A one-dimensional cluster A₂BC with contact forces

The real line holds two bosons A of mass 9, one particle B of mass 3 and one particle C of mass 1. H = Σpᵢ²/2mᵢ + Σgᵢⱼδ(xᵢ − xⱼ) over six pairs (ħ = 1), where g(AA) = −1, g(AB) = −1, g(AC) = −1 and g(BC) = 0. Is A₂BC stable, and where is the bottom E of its spectrum?

Decimal bounds, including those on the margin of stability, are rounded outwards (lower ones down, upper ones up). Percentages come from the printed bounds.

A pair of reduced mass μ has the cusp exp(−κ|x|), with κ = −μg: κ(AA) = 1 × 9/2 = 9/2, κ(AB) = 1 × 9/4 = 9/4, κ(AC) = 1 × 9/10 = 9/10 and κ(BC) = 0 × 3/4 = 0. So A₂ is bound at −½ × 9/2 × 1 = −9/4, AB is bound at −½ × 9/4 × 1 = −9/8 and AC is bound at −½ × 9/10 × 1 = −9/20.

Hall–Post: the internal kinetic energy is the sum of the pairs' relative ones with weights (mᵢ + mⱼ)/22, and each weight divides that pair's energy. That gives E ≥ −(9/4)/(9/11) − 2 × (9/8)/(6/11) − 2 × (9/20)/(5/11) = −1771/200 = −8.8550.

Barta: E is at least the least Hψ/ψ of any positive ψ. The product ψ of the six cusps cancels every δ, and decays in each gap at the rate a = Σκ of the pairs spanning it. With vᵢ = −∂ᵢ ln ψ/mᵢ, the six orderings up to reflection have
ordering | a | v | Hψ/ψ = −Σ½mv² | probability
AABC | 153/20, 63/10, 9/5 | −17/20, 3/20, 3/2, 9/5 | −2601/800 − 81/800 − 27/8 − 81/50 = −3339/400 | 0.2412
AACB | 153/20, 63/10, 9/2 | −17/20, 3/20, 9/5, 3/2 | −2601/800 − 81/800 − 81/50 − 27/8 = −3339/400 | 0.0965
ABAC | 153/20, 153/20, 9/5 | −17/20, 0, 13/20, 9/5 | −2601/800 − 1521/800 − 81/50 = −2709/400 | 0.1986
ABCA | 153/20, 153/20, 153/20 | −17/20, 0, 0, 17/20 | −2601/800 − 2601/800 = −2601/400 | 0.0467
ACAB | 153/20, 153/20, 9/2 | −17/20, 0, 7/20, 3/2 | −2601/800 − 441/800 − 27/8 = −2871/400 | 0.0794
BAAC | 9/2, 153/20, 9/5 | −3/2, −7/20, 13/20, 9/5 | −27/8 − 441/800 − 1521/800 − 81/50 = −2979/400 | 0.3376
The least value, in AABC and AACB, proves E ≥ −3339/400 = −8.3475. The probabilities go as 1/Πa, and averaging with their unrounded values gives E ≤ −25857/3424 ≤ −7.5516.

The v need not be a gradient. Squaring ∂ᵢ + mᵢvᵢ proves E ≥ −max Σ½mv² whenever the separation speeds of two neighbours, before and after their exchange, add up to at least −2g: 2 for AA, 2 for AB, 2 for AC and 0 for BC. The optimum rounds to this, with v reversed and negated in mirror images.
ordering | v | Σ½mv²
AABC | −0.83, 0.17, 1.4, 1.69 | 7.59815
AACB | −0.83, 0.17, 1.68, 1.39 | 7.53945
ABAC | −0.9, −0.06, 0.71, 1.8 | 7.53885
ABCA | −0.92, 0.01, 0.01, 0.92 | 7.6178
ACAB | −0.89, −0.08, 0.41, 1.48 | 7.6097
BAAC | −1.51, −0.35, 0.65, 1.84 | 7.56545
In BAAC, for instance, BA has 1.16 + 0.84 = 2 with ABAC, AA has 2 × 1 = 2 and AC has 1.19 + 0.81 = 2 with BACA. Hence E ≥ −7.6178.

For an upper bound, let the rate in a gap depend freely on the two groups that it separates: a = 7.7 for A–ABC, 4.4 for B–A₂C, 1.8 for C–A₂B, 6.1 for A₂–BC and 7.8 for AB–AC.
ordering | probability, rounded to sum to 1 | v | Σ½mv² | contacts Σga
AABC | 0.2462 | −77/90, 8/45, 43/30, 1.8 | 8.138 | −7.7 − 6.1 = −13.8
AACB | 0.1007 | −77/90, 8/45, 1.7, 22/15 | 8.108 | −7.7 − 6.1 = −13.8
ABAC | 0.1925 | −77/90, −1/30, 2/3, 1.8 | 6.916 | −7.7 − 7.8 − 1.8 = −17.3
ABCA | 0.0450 | −77/90, −1/30, 0.1, 77/90 | 6.594 | −7.7 − 7.7 = −15.4
ACAB | 0.0787 | −77/90, −0.1, 17/45, 22/15 | 7.168 | −7.7 − 7.8 − 4.4 = −19.9
BAAC | 0.3369 | −22/15, −17/45, 2/3, 1.8 | 7.489 | −4.4 − 7.8 − 1.8 = −14
The unrounded entries give E ≤ −7.5585, and sums of 3, 8 and 24 such functions, with identical particles told apart and then symmetrized, give −7.5602, −7.5626 and −7.5637 (0.95 s).

Against E ≤ −7.5637, relative gaps are 17% for Hall–Post, 10% for Barta and 0.11% for the unrounded v, whose bound is −7.5718 (20 ms). Uncertified, the optimum's multipliers (and the trial state) give probability 0.331 (0.333) to BAAC, 0.261 (0.253) to AABC and 0.186 (0.192) to ABAC, the trial state's three likeliest orderings, while ⟨δ⟩ is 5.27 (5.29) for AA, 3.37 (3.36) for AB, 1.56 (1.56) for AC and 1.22 (1.23) for BC.

The same bound on the fragments gives thresholds of at least −5.9182 for C + A₂B, at least −3.8623 for B + A₂C, −9/4 for A₂ + BC, at least −1.5832 for A + ABC and −63/40 for AB + AC. So A₂BC is stable, by at least 1.6455, or about 22% of |E|.